Sturmian bounds for H₆⁵⁺ as a piece of the face-centred cubic lattice

Nuclei 1–6, each of charge 1, are fixed at (0,0,1), (0,1,0), (1,0,0), (1,2,0), (2,1,0) and (2,2,1), in units of 3/√2. An electron in ℝ³, at distances r₁, …, r₆ from them, has H = −½Δ − 1/r₁ − … − 1/r₆ in atomic units. We enclose its ground energy E.

Bounds are rounded outwards (lower ones down, upper ones up), and the ratios Mv/v up for E's lower bound and down for its upper one. Gaps and percentages of −E come from the printed bounds.

The point group C₂v makes the sites within {1,6} and {2–5} equivalent. The table gives the distances Rᵢⱼ, the potential of the other charges Zⱼ, and ⟨H⟩ (rounded up) in each nucleus's own 1s orbital. Distances, overlaps and matrices are shown rounded, but used unrounded.
site | to 1 | to 2 | to 3 | to 4 | to 5 | to 6 | Σ Zⱼ/Rᵢⱼ | 1s energy
1 | 0 | 3 | 3 | 5.20 | 5.20 | 6 | 1.22 | −1.71
2 | 3 | 0 | 3 | 3 | 4.24 | 5.20 | 1.43 | −1.91
Site 2 gives E ≤ −1.91, and merging all 6 units of charge gives E ≥ −18.

In the inner product of −½Δ + k²/2, k/rᵢ = Σₙ Pᵢₙ/n, where Pᵢₙ projects on the n² Sturmians of shell n about site i (hydrogen orbitals, all with exponent k). So H ≥ −k²/2 exactly when K = Σ ZᵢPᵢₙ/n is at most k (Birman–Schwinger). Past shell N, replacing 1/n by 1/(N+1) raises K and gives a lower bound on E, while replacing it by 0 gives an upper bound. As Σₙ Pᵢₙ = 1, either leaves a finite matrix.

For N = 1, K ≤ 3 + ½Σ ZᵢPᵢ₁, and that sum's nonzero eigenvalues are those of Mᵢⱼ = S(Rᵢⱼ)Zⱼ, with the overlap S(R) = (1+kR)e^(−kR). For a positive v, the top one lies between the least and greatest (Mv)ᵢ/vᵢ (Collatz–Wielandt). At k = 3.55, S(3) = 0.00028 and the rest are under 0.0005. With v = 1 the greatest ratio is 1.001. So K ≤ 3 + 1.001/2 ≤ 3.55, and E ≥ −6.30125.
For the upper bound, K ≥ Σ ZᵢPᵢ₁. At k = 1.28, S(3) = 0.104, S(4.24) = 0.028, S(5.20) = 0.0099 and S(6) = 0.0040. Here are M, with its columns summed over equivalent sites, and a v:
M | 1,6 | 2–5 | v | Mv/v
1 | 1.004 | 0.228 | 1 | 1.459
2 | 0.114 | 1.236 | 2 | 1.293
So K reaches 1.293 ≥ 1.28, and E ≤ −0.8192.

More shells, with k tuned, give these bounds in interval arithmetic. Only functions invariant under C₂v are needed, as the ground state is positive.
N | functions | tail 6/(N+1) | lower | upper | gap/(−E) | time
1 | 2 | 3 | −6.13 | −0.84 | 246% | 20 ms
2 | 9 | 2 | −3.58 | −1.18 | 112% | 20 ms
3 | 24 | 3/2 | −2.63 | −1.57 | 49% | 10 ms
4 | 50 | 6/5 | −2.31 | −1.86 | 21% | 20 ms
6 | 147 | 6/7 | −2.183 | −2.095 | 4.1% | 40 ms
8 | 324 | 2/3 | −2.165 | −2.135 | 1.4% | 0.1 s
12 | 1014 | 6/13 | −2.1564 | −2.1478 | 0.40% | 1.4 s
15 | 1920 | 3/8 | −2.1549 | −2.1504 | 0.21% | 4.5 s
From N = 8 to 15 the gap falls like N^−3.0. The upper bound passes site 2's −1.91 by N = 6. An uncertified Ritz calculation in 294 Gaussians gives −2.1531.

A cut only misprices the weight beyond it. Here, uncertified, are the N = 15 trial state's weights ⟨Pᵢₙ⟩ in percent, the Gaussians' ⟨1/rᵢ⟩ = −∂E/∂Zᵢ, and the same derivative of the N = 2 lower bound.
site | n=1 | 2 | 3 | 4 | 5 | 6 | n>6 | ⟨1/rᵢ⟩ | at N=2
1 | 2.0 | 5.3 | 14.2 | 24.2 | 22.7 | 14.0 | 17.6 | 0.300 | 1.06
2 | 13.6 | 17.4 | 22.6 | 23.0 | 13.8 | 4.5 | 5.1 | 0.487 | 1.23
So ⟨−½Δ⟩ ≈ −2.153 + 2×0.300 + 4×0.487 ≈ 0.40. Cutting only some sites from 8 shells to 2 drops the lower bound from −2.165 to −2.994 for {2–5} (39% of −E) and −2.531 for {1,6} (17%).

Changing the charge of {1,6}, at N = 8:
charge | E
0.25 | [−1.737, −1.716]
0.5 | [−1.876, −1.852]
0.75 | [−2.018, −1.991]
1 | [−2.165, −2.135]
1.25 | [−2.330, −2.288]
1.5 | [−2.62, −2.46]
E is concave in it, with slope −2⟨1/r₁⟩. So the chords from 1 to 0.25 and 1.25 prove 0.26 ≤ ⟨1/r₁⟩ ≤ 0.390.